Band minimum with Rashba spin–orbit coupling, in a hexagonal lattice with plane group p3

A spin-½ particle in the infinite plane has H = p² + 0.5 p₁σy − 0.5 p₂σx + V, where p₁ and p₂ are the components of −i∇ along ∇x and across it (on the side of ∇y), and

V = 0.2 C₁ − 0.2 C₂ + 0.1 C₃ + 0.2 C₄
C₁ = cos x + cos y + cos(x − y)
C₂ = sin x − sin y − sin(x − y)
C₃ = cos(2x − y) + cos(x − 2y) + cos(x + y)
C₄ = sin(2x − y) − sin(x − 2y) − sin(x + y)

The coordinates are the phases bᵢ·r of the cell's reciprocal basis, so ∇² = ∂x² + ∂x∂y + ∂y², with energies in units of ħ²b₁²/2m. Reciprocal vectors G = (h, j) have integer entries, and |G|² = h² + hj + j². Bound its least energy E₁ over all Bloch vectors.

Bounds are rounded outwards (lower ones down, upper ones up), and squared distances are rounded up. Percentages come from the printed numbers.

Term by term V ≥ −(0.2×3 + 0.2×3 + 0.1×3 + 0.2×3) = −2.1, and subdividing the cell proves V ≥ v = −0.778. First bound E₀, the least energy of p² + V, whose eigenfunction is positive and so fully symmetric.

function | t = p² | mean square
f₁ = 1 | 0 | 1
f₂ = cos x + cos y + cos(x − y) | 1 | 3/2
f₃ = sin x − sin y − sin(x − y) | 1 | 3/2
f₄ = cos(2x − y) + cos(x − 2y) + cos(x + y) | 3 | 3/2
f₅ = sin(2x − y) − sin(x − 2y) − sin(x + y) | 3 | 3/2
f₆ = cos 2x + cos 2y + cos(2x − 2y) | 4 | 3/2
f₇ = sin 2x − sin 2y − sin(2x − 2y) | 4 | 3/2
f₈ = cos(3x − y) + cos(2x − 3y) + cos(x + 2y) | 7 | 3/2
f₉ = sin(3x − y) − sin(2x − 3y) − sin(x + 2y) | 7 | 3/2
f₁₀ = cos(3x − 2y) + cos(2x + y) + cos(x − 3y) | 7 | 3/2
f₁₁ = sin(3x − 2y) − sin(2x + y) − sin(x − 3y) | 7 | 3/2

C₁f₁ = f₂
C₂f₁ = f₃
C₃f₁ = f₄
C₄f₁ = f₅
Vf₁ = 0.2 f₂ − 0.2 f₃ + 0.1 f₄ + 0.2 f₅
C₁f₂ = (3/2) f₁ + f₂ + f₄ + (1/2) f₆
C₂f₂ = −f₃ + (1/2) f₇
C₃f₂ = f₂ + f₆ + (1/2) f₈ + (1/2) f₁₀
C₄f₂ = (1/2) f₉ + (1/2) f₁₁
Vf₂ = 0.3 f₁ + 0.3 f₂ + 0.2 f₃ + 0.2 f₄ + 0.2 f₆ − 0.1 f₇ + 0.05 f₈ + 0.1 f₉ + 0.05 f₁₀ + 0.1 f₁₁

Orthogonal to f₁ and f₂, p² + V ≥ t + v ≥ 1 − 0.778 = 0.222. So E = −0.242 is a lower bound if the Schur complement of p² + V − E on f₁ and f₂ is nonnegative. Each other function lowers that by at most the product of its couplings over t + v − E, which leaves [[a, b], [b, c]], with
a = 0.242 − 0.06/0.464 − 0.075/2.464 ≥ 0.0822
c = 2.313 − 0.06/0.464 − 0.06/2.464 − 0.075/3.464 − 0.0375/6.464 ≥ 2.1318
|b| = |0.3 + 0.06/0.464 − 0.03/2.464| ≤ 0.4172
As a > 0 and ac ≥ b², E₀ ≥ −0.242. From above, f₁ + u f₂ has energy (0.6 u + 1.95 u²)/(1 + 1.5 u²), and u = −0.15 gives E₀ ≤ −0.044. More functions give −0.13977 ≤ E₀ ≤ −0.13976.

Without V the least energy is min [p² − 0.5 |p|] = −0.0625, so E₁ ≥ −0.8405. Multiplying the minimizing spinor plane wave by that eigenfunction gives E₁ ≤ E₀ − 0.0625 ≤ −0.2022. Completing squares, H = (p₁ + 0.25σy)² + (p₂ − 0.25σx)² − 0.125 + V. A gauge field, even a matrix one, can't bring the kinetic energy below that of the spinor's modulus, so this diamagnetic inequality gives E₁ ≥ E₀ − 0.125 ≥ −0.2648. Or give a share s of p² to the spin terms and the rest to V, and add the two parts' least energies. These rows include the best of s = 0.1, 0.2, …, 0.9:

s | spin part ≥ | lattice part ≥ | E₁ ≥
0.3 | −0.2084 | −0.1887 | −0.3971
0.5 | −0.1250 | −0.2408 | −0.3658
0.7 | −0.0893 | −0.3204 | −0.4097

V's symmetries, with the spin turned to match, and time reversal leave 1/6 of the zone, a triangle with corners Γ = (0, 0), K′ = (2/3, −1/3) and K = (1/3, 1/3). Keep 146 spinor waves, and use H ≥ p² − 0.5 |p| − 0.778 on the rest, with |p| ≥ |G| − max |k|, in a Schur complement at energy 0.4, to get a lower matrix. Cut the domain into cells, and let μ be the lower matrix's least eigenvalue at k, which is at most the lowest band there. For any point c, μ − |k − c|² is concave in k, so its least value at the corners bounds the whole cell. With rounded entries, eight triangles give E₁ ≥ −0.2399:

corners | μ there | c | squared distance to c | least difference
Γ, (1/6, −1/12), (1/6, 1/6) | −0.1771, −0.2106, −0.2190 | (0.17, 0.06) | 0.0427, 0.0211, 0.0111 | −0.2317
(1/6, −1/12), (1/3, −1/6), (1/6, 1/6) | −0.2106, −0.2190, −0.2190 | (0.25, 0) | 0.0209, 0.0209, 0.0209 | −0.2399
(1/6, 1/6), (1/4, 0), (1/3, 1/12) | −0.2190, −0.2191, −0.2091 | (0.21, 0.08) | 0.0057, 0.0048, 0.0157 | −0.2248
(1/6, 1/6), (1/3, 1/12), K | −0.2190, −0.2091, −0.1825 | (0.21, 0.21) | 0.0057, 0.0157, 0.0457 | −0.2282
(1/4, 0), (1/3, −1/6), (1/3, 1/12) | −0.2191, −0.2190, −0.2091 | (0.33, −0.06) | 0.0052, 0.0111, 0.0211 | −0.2302
(1/3, −1/6), (1/2, 0), (1/3, 1/12) | −0.2190, −0.1808, −0.2091 | (0.33, −0.06) | 0.0111, 0.0427, 0.0211 | −0.2302
(1/3, −1/6), K′, (1/2, 0) | −0.2190, −0.1825, −0.1808 | (0.43, −0.17) | 0.0091, 0.0441, 0.0457 | −0.2281
(1/3, 1/12), (1/2, 0), K | −0.2091, −0.1808, −0.1825 | (0.33, 0.16) | 0.0057, 0.0273, 0.0307 | −0.2148

Ritz's value at about (0.151, 0.151), found by the bisection below, gives E₁ ≤ −0.219425. The slack is the distance to the best upper bound, as a share of E₀ − E₁ ≈ 0.0797. Now bisect the worst cell repeatedly, each half keeping its parent's bound if that is better. Here the corner values and distances aren't rounded.

method | E₁ ≥ | slack | time
diamagnetic | −0.2648 | 57% | –
sharing, s = 0.5 | −0.3658 | 184% | –
one triangle | −0.2918 | 91% | 22 ms
eight triangles | −0.2398 | 26% | 0.2 s
30 triangles | −0.2216 | 2.7% | 0.9 s
120 triangles | −0.219479 | 0.068% | 3.7 s
500 triangles | −0.219426 | 0.0013% | 17 s

So −0.219426 ≤ E₁ ≤ −0.219425. At Γ the band is at least −0.1771, so the minimum isn't there. The spin terms gain between 1.27 and 1.28 times what they do without V. At other couplings:

spin–orbit terms times | E₀ − E₁ | without V | a near-best k
0.5 | [0.0195, 0.0196] | 0.0156 | (0.15, −0.07)
1 | [0.0796, 0.0797] | 0.0625 | (0.15, 0.15)
1.5 | [0.1859, 0.1860] | 0.1406 | (0.25, 0.25)